10 repelling beads joined by 9 springs into a tree

Classical beads a to j move in a plane. Each of the springs ab, bc, bj, cd, cf, ch, ci, de, fg has the energy r²/2, and each of the 45 pairs of beads adds −ln r, r being their distance. Springs can cross. Enclose the lowest energy E₀.

Bounds are rounded outwards (lower ones down, upper ones up), the best c down, and energies in other dimensions up. Unless stated otherwise, gaps come from the printed bounds.

For any w > 0, −ln r ≥ m(w) − wr²/2 with m = (1 + ln w)/2, and equality at w = 1/r². Giving each pair a weight w leaves Σ m(w) plus a quadratic form in the positions, with the matrix Ω = L − L(w), where L is the springs' graph Laplacian and L(w) that of the weights. So Ω ⪰ 0 proves E₀ ≥ Σ m(w).

Equal weights. The degrees are 1, 3, 5, 2, 1, 2, 1, 1, 1, 1, and det(λ − L) = λ(λ − 1)²(λ² − 3λ + 1)(λ⁵ − 13λ⁴ + 56λ³ − 95λ² + 57λ − 10). Its lowest nonzero root, 0.303, must cover the eigenvalue 10w of L(w), so w = 0.0303 and E₀ ≥ −56.18.

Paths. There are 9, 15, 16, 5 pairs at graph distances D = 1, 2, 3, 4. Try w = c/D². By Cauchy–Schwarz a pair's r² is at most D times the sum of r² along a shortest path, so it loads each spring there by c/D, shared equally among such paths. The loads, divided by c, are
bc: 1 + 6/2 + 10/3 + 4/4 = 8.3333
cd cf: 1 + 5/2 + 7/3 + 3/4 = 6.5833
ch ci: 1 + 4/2 + 4/3 = 4.3333
ab bj: 1 + 2/2 + 4/3 + 2/4 = 3.8333
de fg: 1 + 1/2 + 4/3 + 3/4 = 3.5833
Loads up to 1 keep Ω ⪰ 0, so c ≈ 0.1200. The unrounded c gives m ≈ −0.5601, −1.2533, −1.6587, −1.9464 and E₀ ≥ −60.12. Testing Ω directly allows c = 0.1984, for −48.80.

Free weights. E is convex in the Gram matrix of the beads, so its minimum in 9 dimensions is easy to find, and its unrounded distances give the best w, here rounded down.
pairs | D | r | w | m | r in 2D
ab bj | 1 | 1.789 | 0.312 | −0.0824 | 1.80
bc | 1 | 3.373 | 0.0878 | −0.7163 | 3.49
cd cf | 1 | 2.765 | 0.13 | −0.5201 | 2.82
ch ci | 1 | 1.685 | 0.352 | −0.0221 | 1.43
de fg | 1 | 1.768 | 0.319 | −0.0713 | 1.78
ac cj | 2 | 4.962 | 0.0406 | −1.1020 | 5.10
aj | 2 | 1.984 | 0.254 | −0.1852 | 1.94
bd bf | 2 | 5.395 | 0.0343 | −1.1863 | 5.84
bh bi | 2 | 3.989 | 0.0628 | −0.8839 | 3.39
ce cg | 2 | 4.533 | 0.0486 | −1.0121 | 4.60
df | 2 | 4.416 | 0.0512 | −0.9860 | 3.96
dh di fh fi | 2 | 3.326 | 0.0903 | −0.7023 | 2.47–4.13
hi | 2 | 2.802 | 0.127 | −0.5318 | 2.76
ad af dj fj | 3 | 6.841 | 0.0213 | −1.4245 | 7.09–7.61
ah ai hj ij | 3 | 5.466 | 0.0334 | −1.1996 | 4.63–5.18
be bg | 3 | 6.970 | 0.0205 | −1.4437 | 7.48
dg ef | 3 | 5.921 | 0.0285 | −1.2789 | 5.38
eh ei gh gi | 3 | 4.927 | 0.0412 | −1.0947 | 4.09–5.89
ae ag ej gj | 4 | 8.318 | 0.0144 | −1.6203 | 8.57–9.27
eg | 4 | 7.231 | 0.0191 | −1.4790 | 6.51
Ω has the diagonal 0.255, 2.053, 3.77, 1.214, 0.453, 1.214, 0.453, 0.128, 0.128, 0.255, and exact elimination finds only the positive pivots 0.255, 0.198, 0.512, 0.678, 0.003, 0.09, 0.0007, 0.0008, 0.0005. So E₀ ≥ −43.27. Weights of 14 digits (<0.01 s) give −43.23, and with the best of 150 descents in 2D,
−43.23 ≤ E₀ ≤ −42.56.

Relative to the spring energy, which the virial theorem fixes at 22.5, the gap is 61% with equal weights, 78% with paths, 28% with the best c and 3.0% with free weights. The relaxed optimum spans 5 dimensions (numerically), with Σx² = 74.3, 35.9, 4.02, 3.93, 1.97 along its principal axes. The trial has Σx² = 90.4, 34.7. Of the gap, from unrounded values, 0.5% is the quadratic form Ω, and the tangents lose 99.5%, led by the rows of dh (38.4%), eh (20.2%) and ah (8.3%). The best energies found in 1D (−34.21) and in 3D (−43.16) obey the same bound.